A renormalized lower bound for the spin-1 Ising chain with a field along z

Each site n ∈ ℤ has a spin Sₙ of length 1 (ħ = 1), and

H = Σₙ [−SˣₙSˣₙ₊₁ − 2 Sᶻₙ].

Bound the ground-state energy per site, e, by consistent marginals that a matrix-product tensor compresses.

Bounds are rounded outwards (lower ones down, upper ones up). Gaps come from the printed numbers.

Take the matrix-product state with A(+) = [[20, 0], [0, 6]], A(0) = [[0, 8], [8, 0]] and A(−) = [[1, 0], [0, 3]]. On the entries 11, 12, 22 of a symmetric M, its transfer map M → ΣAMAᵀ is [[401, 0, 64], [0, 187, 0], [64, 0, 45]], with leading eigenvalue 223 + 2√8945 ≈ 412.16. Contracting with the fixed point [[0.852, 0], [0, 0.148]] (shown rounded) on both sides gives ⟨SˣₙSˣₙ₊₁⟩ = 0.18624 and ⟨Sᶻₙ⟩ = 0.94146, so e ≤ −2.0691. Bond dimension χ = 16 gives e ≤ −2.071218. The best product state found has −2.000000, which puts the correlation energy at about 0.071218. Gaps to −2.071218, in brackets below, are fractions of that.

Minimizing the energy over density matrices of a window whose left and right marginals agree gives e ≥ −2.136 on 2 sites (91%), −2.090 on 3 (26%), −2.0775 on 4 (8.8%) and −2.0737 on 5 (3.5%), the last in 2 s.

Beyond four sites, keep only ω = (1⊗W⊗1)ρ(1⊗W⊗1)ᵀ, of side 9χ², where W sends the inner spins to the product of their matrices: ++ → [[400, 0], [0, 36]], +0 → [[0, 160], [48, 0]], +− → [[20, 0], [0, 18]], 0+ → [[0, 48], [160, 0]], 00 → [[64, 0], [0, 64]], 0− → [[0, 24], [8, 0]], −+ → [[20, 0], [0, 18]], −0 → [[0, 8], [24, 0]], −− → [[1, 0], [0, 9]], and so on. If R and L multiply in one more spin's matrix on the right and on the left, the next length's ω′ ⪰ 0 has tr_right ω′ = (1⊗R)ω(1⊗R)ᵀ and tr_left ω′ = (L⊗1)ω(L⊗1)ᵀ. The state is also averaged over the rotation by π about z, which the four-site ρ must respect. The true state meets all these conditions whatever the tensor, so each entry below is a lower bound on e. A column ends when it stalls, closes the gap or grows costly.

sites | side of ρ | the tensor above | a χ = 3 tensor with energy −2.071180
6 | 729 | −2.0723 (1.5%), 0.2 s | −2.0723 (1.5%), 2 s
8 | 6561 | −2.07144 (0.31%), 0.3 s | −2.07144 (0.31%), 5 s
12 | 3¹² | −2.071255 (0.052%), 0.5 s | −2.071252 (0.048%), 12 s
16 | 3¹⁶ | −2.071249 (0.044%), 0.9 s | −2.071245 (0.038%), 21 s
24 | 3²⁴ | −2.071249 (0.044%), 2 s | −2.071245 (0.038%), 34 s

Compression leaves a gap of 0.000027 at best in this table, 92 times smaller than the 0.002482 of five full sites. A random χ = 2 tensor gives −2.07172 (0.70%) on 12 sites. Altogether −2.071245 ≤ e ≤ −2.071218. The lower bound comes from the table's entry for 24 sites and χ = 3, and the upper from the state with χ = 16, by separate certificates that are not printed.

uncertified mean | optimum on 24 sites, χ = 3 | a trial state of large χ
SˣₙSˣₙ₊₁ | 0.1635 | 0.1633
Sᶻₙ | 0.9539 | 0.9539